Lattice gas on the trillium lattice, with V₁, W₁ and W₂

The infinite trillium lattice has sites (2,1,−1), (0,0,0), (−1,2,1), (1,−1,2), repeated with periods (4,0,0), (0,4,0) and (0,0,4), with metric R² = x² + y² + z². Each site has an occupation n = 0 or 1, and H = Σ V nᵢnⱼ + Σ W nᵢnⱼnₖ, counting each pair once, with couplings labelled by symmetry class. W₁ acts on every image of the equilateral triangle (−2,1,−1), (0,0,0), (−1,2,1) (1 per site). W₂ acts on every image of the triangle (2,1,−1), (0,0,0), (−1,2,1) (6 per site).

class | R² | example | pairs per site
1 | 6 | (2,1,−1) to (0,0,0) | 3

Bound the least energy per site E₀ at each density θ from 0 to 1/2, for (V₁, W₁, W₂) = (6, −2, −1) and (4, 1, −1).

With spatial averages θ = ⟨n⟩, P = ⟨nᵢnⱼ⟩ and T = ⟨nᵢnⱼnₖ⟩, the energy per site is E = 3V₁P₁ + W₁T₁ + 6W₂T₂. An inequality that holds in every state of a small cluster can be averaged over all the cluster's symmetry images. That makes it a linear constraint on these moments in any configuration, periodic or not. Below, a, b, c, … are the values on a cluster's sites, in order, and brackets give the classes of their pairs. Coexisting domains of two structures attain the chord between their points (θ, E). Kanamori's method proves a chord to be E₀ by writing E minus the chord as a sum of nonnegative terms.

For (6, −2, −1), E = 18P₁ − 2T₁ − 6T₂. A search of periodic cells suggests these structures, with moments (θ, P₁, T₁, T₂):
I: the empty lattice; (0, 0, 0, 0); E = 0
II: particles only where z ≡ 0 mod 3 (12-site cell, space group P4₁2₁2); (1/3, 0, 0, 0); E = 0
III: vacancies only at (0,0,−8), (3,2,−7), (1,3,−6), (5,3,−6), (0,0,−4), (4,0,−4), (3,2,−3), (7,2,−3), (3,6,−3), (1,−1,−2), (1,3,−2), (−2,1,−1), (6,1,−1), (10,1,−1), (−2,9,−1), (2,9,−1), (−8,0,0), (0,0,0), (4,0,0), (8,0,0), (−8,4,0), (−4,4,0), (7,−2,1), (−5,2,1), (11,2,1), (−1,6,1), (−1,10,1), (1,−9,2), (5,−5,2), (1,−1,2), (1,3,2), (−3,7,2), (1,11,2), (2,−7,3), (−6,1,3), (−2,1,3), (2,1,3), (6,1,3), (10,1,3), (−6,5,3), (0,−4,4), (3,−6,5), (−1,−2,5), (3,−2,5), (−1,2,5), (1,3,6), (2,−3,7), (0,−4,8), (0,0,8), (1,−1,10), (1,3,10), with periods (4,4,4), (12,0,−12), (0,12,−12) (108-site cell, space group P3₂); (19/36, 7/36, 0, 13/108); E = 25/9

On the equilateral triangle a (−2,1,−1), b (0,0,0), c (−1,2,1) [all pairs in class 1; abc in T₁], ⟨ab(1−c) + ac(1−b) + bc(1−a)⟩ = 3P₁ − 3T₁, so L₁ = P₁ − T₁ ≥ 0.
On the triangle a (2,1,−1), b (0,0,0), c (−1,2,1) [bc in class 1; abc in T₂], L₂ = ⟨bc(1−a)⟩ = P₁ − T₂ ≥ 0.
Chord I–II is exact, as E = 2L₁ + 6L₂ + 10P₁ ≥ 0.
On the sites of L₁, L₃ = ⟨(1−a)(1−b)(1−c)⟩ = 1 − 3θ + 3P₁ − T₁ ≥ 0.
On a (2,1,−1), b (0,0,0), c (4,0,0), d (3,2,1), e (1,−1,2), add these lines, whose means follow the arrows:
  −d − 3(a + b) → −7θ
  3ab + 2be + ad → 6P₁
  ae + bd − (ce + de) → 0, in a further class 2, with R² = 14
  acd → T₁
  −abd − 2abe → −3T₂
Over 2⁵ states the least sum is −3, so L₄ = 3 − 7θ + 6P₁ + T₁ − 3T₂ ≥ 0.
On a (2,1,−1), b (0,0,0), c (4,0,0), d (3,−2,1), e (3,2,1), f (2,1,3), add:
  −3(a + c + e) → −9θ
  3(ac + ae + ce) + 2(ab + cd + ef) → 15P₁
  ad + be + cf − (bd + bf + df) → 0, in class 2
  −3(abe + acd + cef) → −9T₂
Over 2⁶ states the least sum is −3, so L₅ = 1 − 3θ + 5P₁ − 3T₂ ≥ 0.
Chord II–III is not proved: E − ((100/7)θ − 304/63) = (166/63)L₃ + (2/21)L₄ + (40/21)L₅ + (34/63)T₁ ≥ 0 falls 4/63 short.

A linear program at fixed θ also bounds E₀, starting from the range that the one-site moment leaves each term alone (Fréchet's inequalities). The table gives its bound at the θ of II as larger clusters are admitted, and the gap there, relative to the 46/27 by which II beats a random arrangement with the same θ, which has E = 46/27.

θ | 1/3 | gap
each term alone (Fréchet) | −8/3 | 157%
plus L on ≤ 3 sites | 0 | 0
plus L on ≤ 5 sites | 0 | 0
plus L on ≤ 6 sites | 0 | 0

For (4, 1, −1), E = 12P₁ + T₁ − 6T₂. The candidates are:
I: θ = 0, E = 0
II: θ = 1/3, E = 0
IV: vacancies only at (0,0,0), (4,0,0), (−1,−2,1), (3,2,1), (1,−1,2), (1,3,2), (−2,1,3), with periods (4,4,4), (4,−4,4), (−4,4,4) (16-site cell, space group R32); (9/16, 1/4, 0, 3/16); E = 15/8

Chord I–II is exact, as E = 6L₂ + 6P₁ + T₁ ≥ 0.
Chord II–IV is not proved: E − ((90/11)θ − 274/99) = (64/99)L₃ + (2/33)L₄ + (64/33)L₅ + (157/99)T₁ ≥ 0 falls 4/99 short, at moments (5/9, 2/9, 0, 4/27) for which no structure was found.

The searches whose results were kept took 1 s.